Bound states of a waveguide junction with three leads

↑ · · ·
A B · ↑
· C D E
F G H ·
· · ↓ ·

The lettered columns are 3, 1, 1 and 2 wide, and the rows, from the top, 3, 2 and 2 high. Each arrow continues its row or column to infinity. With hard walls, bound the eigenvalues λₙ of −∇² below the continuum.

Bounds are rounded outwards (lower ones down, upper ones up). Gaps and binding energies come from the printed numbers.

The leads are 1, 2 and 3 wide, so the continuum's edge is π²/9 = 1.096623. Hersch's method gives each shared border its own number p, and adds p∫ψ² over that border to the energy on one side and −p∫ψ² on the other, which changes nothing in total. Each piece then separates into intervals with these Robin coefficients at their ends (∞ at walls), and λ₁ is at least the lowest piece's level. The table gives each interval's two coefficients and its ground state, with rounded constants and coordinates measured within the piece, and adds up the exact levels, each rounded down.

piece | x ends: ground state | y ends: ground state | level ≥
A | (∞, 0.9): sin(0.804x) | (∞, 0.21): sin(0.631y) | 0.646 + 0.397 = 1.043
B | (−0.9, ∞): sin(0.542(1−x)) | (1.61, ∞): sin(0.880(3−y)) | 0.294 + 0.775 = 1.069
C | (∞, 0.69): sin(1.92x) | (−0.59, −1.61): cosh(1.62y − 0.38) | 3.672 − 2.627 = 1.045
D | (−0.69, 0.71): sinh(0.683(1−x) + 2.0) | (1.56, ∞): sin(1.24(2−y)) | −0.467 + 1.527 = 1.060
E | (−0.71, ∞): sinh(0.585(2−x)) | (∞, 1.19): sin(1.18y) | −0.343 + 1.392 = 1.049
F | (∞, −1.19): sinh(1.19x) | (∞, ∞): sin(πy/2) | −1.412 + 2.467 = 1.055
G | (1.19, −0.56): sinh(0.173x + 0.15) | (∞, 0.59): sin(1.04y) | −0.031 + 1.087 = 1.056
H | (0.56, ∞): sin(1.86(1−x)) | (2.97, −1.56): sinh(1.56y + 0.58) | 3.470 − 2.428 = 1.042

The lead at A, with p = −0.21, has π²/9 − 0.21² ≥ 1.052, the lead at H, with p = −2.97, has π² − 2.97² ≥ 1.048 and the lead at E, with p = −1.19, has π²/4 − 1.19² ≥ 1.051. So λ₁ ≥ 1.042.

Cutting off a lead 1.5 widths down with a Robin wall of coefficient κ leaves a tail that costs at least its threshold minus κ². So λₙ is at least the smaller of that and the cut region's n-th level, which finite elements bound by Lehmann–Goerisch. The same functions, with tails that decay at the rate κ, give upper bounds. Binding is the edge minus the upper bound.

n | widest lead's κ | lower | upper | binding/edge | gap/binding
1 | 0.07426 | 1.091088 | 1.091103 | 0.50% | 0.27%

Neumann cuts at the arrows' tails (Robin ones in narrower leads) leave level 2 at or above 2.036, so exactly one level lies below the edge. The maps give the trial probabilities in percent (uncertified).

n = 1, with 77% in the leads:
22  1  ·  ·
 · <1 <1 <1
<1 <1 <1  ·